Partition function of an Ising spin glass on a 3×3 cylinder

Spins σ = ±1 on sites a to i have H = −ΣJσσ′ over 15 bonds.
J = 1: ad, ag, bc, bh, cf, dg, eh
J = −1: ci, fi
J = 3: de, ef, gh, hi
J = −3: ab, be
Bound ln Z at kT = 4.

Bounds are rounded outwards (lower ones down, upper ones up), and the gaps between them come from the printed numbers.

As a trial state, keep only the tree ab, be, ci, de, dg, ef, gh, hi. Correlations multiply along it, with t₁ = tanh(1/4) = 0.2449 and t₃ = tanh(3/4) = 0.6351, so the other bonds' J⟨σσ⟩ are: ad via be, t₃³; ag via bed, t₁t₃³; bc via edghi, t₁²t₃⁴; bh via edg, −t₁t₃³; cf via ihgde, −t₁²t₃⁴; eh via dg, t₁t₃²; fi via edgh, −t₁t₃⁴. Gibbs–Bogoliubov adds (t₁t₃² + t₃³ − t₁t₃⁴)/T to 9 ln 2 + 6 ln cosh(3/4) + 2 ln cosh(1/4), so ln Z ≥ 7.928. Retuning the tree's correlations gives 7.947, with ab moving most, to −0.73.

If a random tree contains each bond with probability ρ, then H is the mean of tree models with couplings J/ρ, and convexity bounds ln Z from above. With the two trees
ad, bc, bh, ci, dg, eh, fi, gh
ab, ag, be, cf, de, ef, gh, hi
equally likely, ln Z ≤ 9 ln 2 + (5/2) ln cosh(3/2) + (9/2) ln cosh(1/2) + ln cosh(3/4) ≤ 9.176. Weighting all spanning trees by Π|J| makes ρ = |J| times the effective resistance: it runs from 28/93 on eh to 191/248 on hi. The unrounded values give 8.908.

Any n sites can hold Σρ ≤ n − 1, and within that limit the best ρ evens out |J|/ρ. Taking the densest part each time, and then contracting it, gives the bonds among a, b, d, e, f, g, h, i, with Σ|J| = 24 for seven tree bonds; then bc, cf, ci, with Σ|J| = 3 for one tree bond. So ln Z ≤ 9 ln 2 + 7 ln cosh(6/7) + ln cosh(3/4) ≤ 8.804, whatever the signs.

Splitting Z by the relative signs of some spins merges them into one, which feels the sum of their fields. Each line bounds one branch's ln Z with its own best ρ, after any constant ΣJσσ′/T among the merged spins.
b = e: field −3a + c + 3d + 3f + 2h; −3/4 + 8 ln 2 + 6 ln cosh(7/8) + ln cosh(3/4) ≤ 7.106
b = −e: field −3a + c − 3d − 3f; 3/4 + 8 ln 2 + 2 ln cosh(7/8) + 5 ln cosh(3/4) ≤ 8.271
b = e = f: field −3a + 2c + 3d + 2h − i; 7 ln 2 + 5 ln cosh(9/10) + ln cosh(3/4) ≤ 6.9095
b = e = −f: field −3a + 3d + 2h + i; −3/2 + 7 ln 2 + 5 ln cosh(9/10) + ln cosh(1/4) ≤ 5.1822
b = −e = f: field −3a + 2c − 3d − i; 7 ln 2 + 2 ln cosh(7/8) + 4 ln cosh(3/4) ≤ 6.5693
b = −e = −f: field −3a − 3d + i; 3/2 + 7 ln 2 + 2 ln cosh(7/8) + 3 ln cosh(3/4) + ln cosh(1/4) ≤ 7.8420
b = e = f = a: field 2c + 4d + g + 2h − i; −3/4 + 6 ln 2 + ln cosh(1) + 3 ln cosh(11/12) + ln cosh(3/4) ≤ 5.2165
b = e = f = −a: field 2c + 2d − g + 2h − i; 3/4 + 6 ln 2 + 3 ln cosh(5/6) + 2 ln cosh(3/4) ≤ 6.3650
b = e = −f = a: field 4d + g + 2h + i; −9/4 + 6 ln 2 + ln cosh(1) + 3 ln cosh(11/12) + ln cosh(1/4) ≤ 3.4892
b = e = −f = −a: field 2d − g + 2h + i; −3/4 + 6 ln 2 + 3 ln cosh(5/6) + ln cosh(3/4) + ln cosh(1/4) ≤ 4.6377
b = −e = f = a: field 2c − 2d + g − i; −3/4 + 6 ln 2 + 2 ln cosh(3/4) + 3 ln cosh(2/3) ≤ 4.5479
b = −e = f = −a: field 2c − 4d − g − i; 3/4 + 6 ln 2 + ln cosh(1) + 4 ln cosh(3/4) ≤ 6.3758
b = −e = −f = a: field −2d + g + i; 3/4 + 6 ln 2 + 2 ln cosh(3/4) + 2 ln cosh(5/8) + ln cosh(1/4) ≤ 5.8240
b = −e = −f = −a: field −4d − g + i; 9/4 + 6 ln 2 + ln cosh(1) + 3 ln cosh(3/4) + ln cosh(1/4) ≤ 7.6484
The table sums Z over these branches and those of further splits, giving each its own retuned tree for the lower bound. The spins are picked greedily for the upper bound, in an untimed search. Gaps are relative to ln Z − 9 ln 2, which by enumeration is 1.829.
spins merged | ln Z ≥ | ln Z ≤ | gap | time
be | 7.970 | 8.543 | 31% | 0.08 s
bef | 7.996 | 8.398 | 22% | 0.1 s
befa | 8.023 | 8.299 | 15% | 0.2 s
befah | 8.054 | 8.200 | 8.0% | 0.3 s
befahd | 8.062 | 8.095 | 1.8% | 0.3 s

Of three rings of 3 bonds, beh is frustrated; of six rings of 4 bonds, abhg, bcfe, bcih and efih are frustrated. Enumeration gives the levels −21 (×2), −19 (×6), −17 (×6), −15 (×4), … and ln Z = 8.067. Bethe's choice ρ = 1 gives 8.066. At other temperatures, without branching, ln Z is bounded as follows.
T | tree ≥ | exact | reweighted ≤
16 | 6.34 | 6.36 | 6.42
8 | 6.67 | 6.72 | 6.94
2 | 12.10 | 12.24 | 14.47
1 | 22.00 | 22.08 | 27.71